10 repelling beads joined by 12 springs into two beads bridged by strands of 1, 2, 4 and 5 springs

Classical beads a to j move in three dimensions. Each of the springs ab, af, bc, bd, bj, cd, ce, cg, ef, gh, hi, ij has the energy r²/2, and each of the 45 pairs of beads adds 1/r, r being their distance. Springs can cross. Enclose the lowest energy E₀.

Bounds are rounded outwards (lower ones down, upper ones up), the best c down, and energies in other dimensions up. Gaps come from the printed bounds.

For any w > 0, 1/r ≥ m(w) − wr²/2 with m = (3/2)w^(1/3), and equality at w = 1/r³. Giving each pair a weight w leaves Σ m(w) plus a quadratic form in the positions, with the matrix Ω = L − L(w), where L is the springs' graph Laplacian and L(w) that of the weights. So Ω ⪰ 0 proves E₀ ≥ Σ m(w).

Equal weights. The degrees are 2, 4, 4, 2, 2, 2, 2, 2, 2, 2, and det(λ − L) = λ(λ⁴ − 12λ³ + 48λ² − 75λ + 39)(λ⁵ − 12λ⁴ + 52λ³ − 99λ² + 79λ − 20). Its lowest nonzero root, 0.463899, must cover the eigenvalue 10w of L(w), so w = 0.04638 (rounded down) and E₀ ≥ 24.25.

Paths. There are 12, 17, 12, 4 pairs at graph distances D = 1, 2, 3, 4. Try w = c/D³. By Cauchy–Schwarz a pair's r² is at most D times the sum of r² along a shortest path, so it loads each spring there by c/D², shared equally among such paths. The loads, divided by c, are
bj cg: 1 + 4/4 + (11/2)/9 + 2/16 = 2.7361
ab ce: 1 + 4/4 + (7/2)/9 + 2/16 = 2.5139
bc: 1 + 4/4 + (7/2)/9 + 1/16 = 2.4514
gh ij: 1 + 2/4 + (7/2)/9 + 2/16 = 2.0139
af ef hi: 1 + 2/4 + (3/2)/9 + 1/16 = 1.7292
bd cd: 1 + 2/4 + (3/2)/9 = 1.6667
Loads up to 1 keep Ω ⪰ 0, so c ≈ 0.3655. The unrounded c gives m ≈ 1.0725, 0.5362, 0.3575, 0.2681 and E₀ ≥ 27.34. Testing Ω directly allows c = 0.4802, for 29.95.

Free weights. E is convex in the Gram matrix of the beads, so its minimum in 9 dimensions is easy to find, and its unrounded distances give the best w, here rounded down.
pairs | D | r | w | m
ab ce | 1 | 1.461 | 0.32 | 1.0260
af ef | 1 | 1.222 | 0.547 | 1.2267
bc | 1 | 1.317 | 0.437 | 1.1383
bd cd | 1 | 1.165 | 0.632 | 1.2873
bj cg | 1 | 1.524 | 0.282 | 0.9837
gh ij | 1 | 1.297 | 0.457 | 1.1554
hi | 1 | 1.238 | 0.527 | 1.2116
ac be | 2 | 2.143 | 0.101 | 0.6986
ad de | 2 | 2.132 | 0.103 | 0.7031
ae | 2 | 1.868 | 0.153 | 0.8023
aj eg | 2 | 2.769 | 0.0471 | 0.5417
bf cf | 2 | 2.318 | 0.0803 | 0.6471
bg cj | 2 | 2.336 | 0.0784 | 0.6420
bi ch | 2 | 2.594 | 0.0573 | 0.5783
dg dj | 2 | 2.273 | 0.0851 | 0.6598
gi hj | 2 | 2.151 | 0.1 | 0.6962
ag ej | 3 | 3.480 | 0.0237 | 0.4309
ai eh | 3 | 3.906 | 0.0167 | 0.3834
bh ci | 3 | 2.891 | 0.0413 | 0.5185
df | 3 | 2.632 | 0.0548 | 0.5698
dh di | 3 | 3.074 | 0.0344 | 0.4878
fg fj | 3 | 3.719 | 0.0194 | 0.4030
gj | 3 | 2.379 | 0.0742 | 0.6303
ah ei | 4 | 4.191 | 0.0135 | 0.3572
fh fi | 4 | 4.684 | 0.00973 | 0.3202
Ω has the diagonal 0.675, 1.971, 1.971, 0.236, 0.675, 0.632, 0.833, 0.743, 0.743, 0.833, and exact elimination finds only the positive pivots 0.675, 1.29, 1.79, 0.04, 0.356, 0.003, 0.170, 0.01, 0.01. So E₀ ≥ 31.846. Weights of 14 digits (0.01 s) give 31.866496, and with the best of 150 descents in 3D,
31.866496 ≤ E₀ ≤ 31.866497.

Relative to the upper bound, the gap is 24% with equal weights, 14% with paths, 6.0% with the best c and under 0.0001% with free weights. The relaxed optimum spans 3 dimensions (numerically), with Σx² = 24.0, 6.21, 2.07 along its principal axes. The best energies found in 1D (40.3943) and in 2D (32.3523) obey the same bound.